Bazley's bounds for two anyons with statistics parameter 1/5 in a trap, with inverse-quartic repulsion

Two anyons in a plane gain the phase exp(iπα), α = 1/5, on exchange, and their wavefunction vanishes at contact. They have H = ½(p₁² + p₂² + r₁² + r₂²) + V in oscillator units, with V = 100/r⁴ at distance r. E is the lowest level with relative angular momentum −2 + α and an unexcited centre of mass.

Bounds are rounded outwards (lower ones down, upper ones up). Gaps and other percentages come from the printed numbers.

Write the state as f(r) times the free r^(9/5) exp(−r²/4). On f, H = 19/5 + K + V, and means ⟨…⟩ have the weight r^(23/5) exp(−r²/2). Here Krᵏ = k rᵏ − k(k + 18/5) rᵏ⁻², so Kr² = −56/5 + 2r². ⟨Krᵏ⟩ = 0 gives ⟨r⁻⁴⟩ = 25/144, ⟨r⁻²⟩ = 5/18, ⟨r²⟩ = 28/5, ⟨r⁴⟩ = 1064/25, ⟨r⁶⟩ = 51072/125 and ⟨r⁸⟩ = 2962176/625.

K has eigenfunctions f₀ = 1 and f₁ = 1 − (5/28)r², at 0 and 2, and ⟨f₁²⟩ = ⟨1 − (5/14)r² + (25/784)r⁴⟩ = 1 − 2 + 19/14 = 5/14. If P projects on the first n, Schwarz's inequality gives Bazley's V ≥ P(PV⁻¹P)⁻¹P. K plus this smaller operator is an n × n matrix with all other levels untouched, so its levels are lower bounds. V⁻¹ = r⁴/100 needs
⟨f₀|r⁴|f₀⟩ = ⟨r⁴⟩ = 1064/25
⟨f₀|r⁴|f₁⟩ = ⟨r⁴ − (5/28)r⁶⟩ = 1064/25 − 1824/25 = −152/5
⟨f₁|r⁴|f₁⟩ = ⟨r⁴ − (5/14)r⁶ + (25/784)r⁸⟩ = 1064/25 − 3648/25 + 26448/175 = 1672/35.
Normalized, V⁻¹ ≈ [[0.4256, −0.5087], [−0.5087, 1.338]], which is inverted before rounding.
n = 1 gives the level 100/(1064/25) ≈ 2.350, but f₁ stays at 2, so only E − 19/5 ≥ 2.
For n = 2, inverting and adding K gives [[4.3076, 1.6382], [1.6382, 3.3706]], with lowest eigenvalue 3.8391 − √(0.4685² + 1.6382²) ≈ 2.135 < 4, so E − 19/5 ≥ 2.135.

From above, ⟨1/r⁴ − (5/28)/r²⟩ = 25/144 − 25/504 = 125/1008 and ⟨1/r⁴ − (5/14)/r² + 25/784⟩ = 25/144 − 25/252 + 25/784 = 125/1176 give the Ritz matrix [[17.3611, 20.7505], [20.7505, 31.7619]], with lowest eigenvalue 24.5615 − √(7.2004² + 20.7505²) ≈ 2.597. Here are the bounds on E − 19/5, with gaps relative to V's shift of this level, about 2.22.
n | lower | upper | gap
1 | 2.000 | 17.362 | 692%
2 | 2.135 | 2.598 | 21%
4 | 2.209 | 2.229 | 0.90%
8 | 2.22250 | 2.22310 | 0.027%
16 | 2.222635 | 2.222674 | 0.0018%
32 | 2.22266202 | 2.22266249 | 2.1×10⁻⁵%
The last step divides the gap by 0.0018/(2.1×10⁻⁵) ≈ 86, and 19% of the rest is the lower bound's, measured from the middle of the final enclosure. Inner projections and Rayleigh–Ritz on 24 powers of r, odd ones included (0.25 s), give 2.22266210652 ≤ E − 19/5 ≤ 2.22266210747. Altogether 6.02266210652 ≤ E ≤ 6.02266210747.